The best order of 6 unequal ions in a linear harmonic trap

6 classical particles move on the x axis: 2 of kind A (charge q = 3, trap energy 1.5x²), 3 of kind B (charge q = 4, trap energy 2x²) and 1 of kind C (charge q = 9, trap energy 4.5x²). A pair at distance r adds qq′/r. Find the order in the ground state, and enclose its energy E₀.

Bounds, including the cost of other orders, are rounded outwards (lower ones down, upper ones up) after allowing for numerical error, which can move even a round value, and the closest rival's energy is rounded down and its slack up. Percentages come from the printed bounds.

Clusters first. Write each trap energy as kx²/2. The k total 27, so Lagrange's identity bounds the trap energy below by Σ_pairs kk′r²/54, and each pair can be minimized alone.
pair | number | energy | best r | minimum
AA | 1 | (1/6)r² + 9/r | 3 | 4.5000
AB | 6 | (2/9)r² + 12/r | 3 | 6.0000
AC | 2 | (1/2)r² + 27/r | 3 | 13.5000
BB | 3 | (8/27)r² + 16/r | 3 | 8.0000
BC | 3 | (2/3)r² + 36/r | 3 | 18.0000
So E₀ ≥ 145.49. The sum of a triple's three such pair energies has the minimum (certified as below) ABA 18.263 (×3), ACA 33.767 (×1), ABB 22.212 (×6), ACB 40.411 (×6), BBB 26.777 (×1), BCB 47.739 (×3). Each pair lies in 4 triples, and dividing the total by 4 gives E₀ ≥ 158.57. The 15 clusters of 4, divided by 6, give 170.12. The 6 clusters of 5, divided by 4, give 178.88.

In a fixed order each pair energy is convex in x′ − x, so it lies above its tangent at trial positions, a constant force qq′/r². The particles then decouple. With G the net force on one from the others, minimizing kx²/2 − Gx gives E ≥ E_trial − Σ (kx − G)²/(2k) for that whole order. Take ABBCBA at −3.61, −2.29, −1.05, 0.53, 2.21, 3.55. For each later particle, a row gives the distance, the pair energy and the force on that particle.
A₁ | 1.32, 9.09091, 6.887 | 2.56, 4.6875, 1.831 | 4.14, 6.52174, 1.575 | 5.82, 2.06186, 0.354 | 7.16, 1.25698, 0.176
B₂ | 1.24, 12.90323, 10.406 | 2.82, 12.76596, 4.527 | 4.5, 3.55556, 0.79 | 5.84, 2.05479, 0.352
B₃ | 1.58, 22.78481, 14.421 | 3.26, 4.90798, 1.506 | 4.6, 2.6087, 0.567
C₄ | 1.68, 21.42857, 12.755 | 3.02, 8.9404, 2.96
B₅ | 1.34, 8.95522, 6.683
particle | G | kx | slack
A₁ | −10.823 | −10.83 | 8.2×10⁻⁶
B₂ | −9.188 | −9.16 | 9.8×10⁻⁵
B₃ | −4.257 | −4.2 | 0.00041
C₄ | 4.808 | 4.77 | 8.0×10⁻⁵
B₅ | 8.722 | 8.84 | 0.0017
A₆ | 10.738 | 10.65 | 0.0013
The rows' pair energies sum to 23.61899 + 31.27954 + 30.30149 + 30.36897 + 8.95522, and the trap adds 62.17735. The minimum for ABBCBA is therefore in [186.6979, 186.7016].

trial for ABBCBA | lower | upper | gap/E₀
equal spacing 1.4 from −3.6, matched to the equilibrium | 172 | 189 | 9.1%
equilibrium rounded to 0.1 | 186.34 | 186.76 | 0.22%
equilibrium rounded to 0.01 | 186.6979 | 186.7016 | 0.0020%
equilibrium rounded to 0.001 | 186.701050 | 186.701066 | 8.6×10⁻⁶%
Measured from the final upper bound, the cluster bounds leave 22%, 15%, 8.9% and 4.2%.

The closest rival, AABCBB, taken at −3.65, −2.46, −1.31, 0.28, 1.93, 3.33, has the unbalanced forces 0.023, 0.085, −0.002, −0.029, −0.128, 0.061, so it can't go below its energy less its slack, 187.077 − 0.004 = 187.073. Certifying all 30 orders (up to reflection) at their equilibria, in interval arithmetic, took 0.03 s. The table has the lowest 14 and the highest two.
rank | order | spacings | E, at least
1 | ABBCBA | 1.32, 1.24, 1.58, 1.68, 1.35 | 186.701060
2 | AABCBB | 1.19, 1.15, 1.59, 1.65, 1.40 | 187.077
3 | ABBCAB | 1.32, 1.24, 1.58, 1.54, 1.28 | 187.184
4 | ABACBB | 1.31, 1.13, 1.46, 1.64, 1.40 | 187.249
5 | ABCBAB | 1.35, 1.68, 1.57, 1.12, 1.25 | 187.277
6 | AACBBB | 1.22, 1.58, 1.57, 1.21, 1.38 | 187.322
7 | ABCABB | 1.35, 1.67, 1.45, 1.11, 1.37 | 187.411
8 | BABCAB | 1.25, 1.12, 1.57, 1.54, 1.28 | 187.76
9 | BAACBB | 1.24, 1.01, 1.45, 1.64, 1.40 | 187.84
10 | BACABB | 1.28, 1.54, 1.45, 1.11, 1.37 | 187.89
11 | ABBBCA | 1.31, 1.21, 1.16, 1.58, 1.82 | 188.26
12 | AABBCB | 1.18, 1.12, 1.17, 1.57, 1.88 | 188.32
13 | ABBACB | 1.31, 1.21, 1.05, 1.44, 1.88 | 188.58
14 | ABABCB | 1.30, 1.10, 1.05, 1.56, 1.88 | 188.59
29 | BBBAAC | 1.35, 1.17, 1.01, 0.94, 1.49 | 192.74
30 | BBAABC | 1.35, 1.06, 0.92, 1.02, 1.62 | 192.87
The first equilibrium's energy is at most 186.701061. So 186.701060 ≤ E₀ ≤ 186.701061, and the ground state is ABBCBA. Any inequivalent order costs at least 0.37 more, about 0.20% of E₀.